The 3dδ level of NaF¹⁹⁺ at R = 1 bohr

An electron in ℝ³ has H = −½Δ − 11/r_A − 9/r_B in atomic units, with A and B fixed 1 apart. In ξ = r_A+r_B and η = r_B−r_A, 3dδ has axial angular momentum m = 2, no node in ξ and no node in η. We enclose the 3dδ eigenvalue E.

Bounds are rounded outwards (lower ones down, upper ones up). Gaps and percentages come from the printed numbers, unless stated otherwise.

At R = 0 the level is the 3d state of charge 20, at −200/9. At large R, 3dδ becomes A's n = 3 parabolic state with n₁ = 0, n₂ = 0, at −121/18.

With E = −2p², 2r_Ar_B(H−E) splits into
X = −∂(ξ²−1)∂ + 4/(ξ²−1) + p²(ξ²−1) − 20ξ on ξ > 1 and Y = −∂(1−η²)∂ + 4/(1−η²) + p²(1−η²) − 2η on |η| < 1.
Let α be X's lowest eigenvalue, and β Y's lowest. Both grow with p, and they cancel at the p of 3dδ. So any p and λ with α ≥ λ ≥ −β prove E ≥ −2p², and the reverse inequalities prove the reverse.

For a lower bound take p = 2.74 and λ = −12, and put ν = 20/2p = 500/137 and x = 5.48(ξ−1). Expand in Laguerre functions, f = x e^(−x/2) Σ cₖLₖ⁽²⁾(x), whose squared norms go as the binomials C(k+2,2). X is the diagonal 10.96(k+3/2) − ν(ν−1) − 20, plus D†D with D = x d/dx + x/2 − 363/137, minus 10.96/(x+10.96). D†D is a sum of squares that link neighbouring k. The last term is −1 plus more squares, since f²x/(x+10.96) is the minimum of (f−d)² + xd²/10.96 over a second series d with coefficients dₖ. Dropping the squares that reach k ≥ 2 can only lower X + 12. It leaves a diagonal tail ≥ 19.6 and this form, exact in the proof and rounded here:
−2.230c₀² + 26.19c₁² + (1.650c₀ + 3c₁)² + (c₀ − d₀)² + 3(c₁ − d₁)² + 0.2737(d₀ − d₁)².
Gaussian elimination, here and below on the exact form, gives the pivots 1.27 (d₀), 0.706 (c₀), 3.15 (d₁), 2.79 (c₁). Each negative one counts an eigenvalue under λ, and with no negative pivot, α ≥ −12.

On series Σ (2l+1)uₗPₗ⁽²⁾(η) of associated Legendre functions, Y − 12 has the form Σ C(l+2,4)[(2l+1)(l²+l−14)uₗ² + 2(l+3)(uₗ−uₗ₊₁)² + 7.5076(l+3)(l+4)(uₗ−uₗ₊₂)²/(2l+3)]. Dropping the squares that reach l ≥ 6 leaves a tail ≥ 28 and this symmetric 4×4 band matrix:
l | diagonal | to l+1 | to l+2 | pivot
2 | 2.175 | −10 | −32.18 | 2.18
3 | 175.2 | −60 | −175.2 | 129
4 | 1112 | −210 | – | 302
5 | 6545 | – | – | 5506
With no negative pivot, β ≥ 12 and E ≥ −2(2.74)² ≥ −15.02.

For an upper bound keep every square, but set the coefficients with k ≥ 2 or l ≥ 6 to zero, which can only raise α and β. At p = 2.72, λ = −12.1 and ν = 125/34, X + 12.1 gives
−2.420c₀² + 25.38c₁² + (1.676c₀ + 3c₁)² + 3(0.6765c₁)² + (c₀ − d₀)² + 3(c₁ − d₁)² + 0.2757(d₀ − d₁)² + 1.103d₁²,
which is about −1.7 at (d₀, c₀, d₁, c₁) = (5, 7, 0, −1), so α < −12.1. Y − 12.1 gives Σ C(l+2,4)[(2l+1)(l²+l−14.1)uₗ² + 2(l+3)(uₗ−uₗ₊₁)² + 7.3984(l+3)(l+4)(uₗ−uₗ₊₂)²/(2l+3)], which is about −21 at (u₂, u₃, u₄, u₅) = (34, 2, 1, 0). So β < 12.1 and E < −14.79.

Keeping N Laguerre and L Legendre terms, and tuning p, gives these bounds on E. The spreads are the distances between the two bounds on α, and on β, at the true p.
N | L | α spread | β spread | lower | upper | gap/(−E) | time
0 | 0 | – | – | −26.5 | none | – | 6 ms
2 | 2 | 0.03 | 6 | −22.5 | −14.7 | 52% | 7 ms
2 | 4 | 0.03 | 0.08 | −14.929 | −14.854 | 0.50% | 7 ms
3 | 6 | 3×10⁻⁵ | 0.0001 | −14.85980 | −14.85968 | 0.00081% | 8 ms
4 | 8 | 3×10⁻⁷ | 9×10⁻⁸ | −14.85969594 | −14.85969564 | 2.0×10⁻⁶% | 6 ms
The first row, with no squares, solves 6p + 10/p − 100/p² = 17. With long cuts but one whole group of squares omitted, the bound is −22.4 without p²(1−η²) (51% too low), −16.2 without 2(1−η) (9.0% too low), −16.2 without D†D (9.0% too low) and −15.04 without the differences of the dₖ (1.2% too low).

Uncertified, the eigenfunctions of X and Y for 3dδ have ⟨ξ⟩ = 1.711, ⟨ξ²⟩ = 3.083, ⟨η⟩ = 0.150 and ⟨η²⟩ = 0.190. So ⟨1/r_A⟩ = 2(1.711 + 0.150)/(3.083 − 0.190) = 1.29, ⟨1/r_B⟩ = 2(1.711 − 0.150)/(3.083 − 0.190) = 1.08. Their unrounded values give ⟨−½Δ⟩ = 9.00 and, by the virial theorem, dE/dR = 5.9.

Going through the united atom's n = 3 shell, cuts that reach a gap of 0.01% before rounding give:
level | ξ, η nodes | p | N | L | E
3sσ | 2, 0 | 2.4 | 4 | 6 | [−11.880, −11.878]
3pσ | 1, 1 | 3.0 | 4 | 7 | [−18.557, −18.556]
3pπ | 1, 0 | 2.6 | 4 | 6 | [−13.182, −13.181]
3dσ | 0, 2 | 3.7 | 3 | 9 | [−27.633, −27.632]
3dπ | 0, 1 | 3.2 | 3 | 6 | [−20.394, −20.392]
3dδ | 0, 0 | 2.7 | 3 | 5 | [−14.861, −14.859]
This proves 3dσ < 3dπ < 3pσ < 3dδ < 3pπ < 3sσ.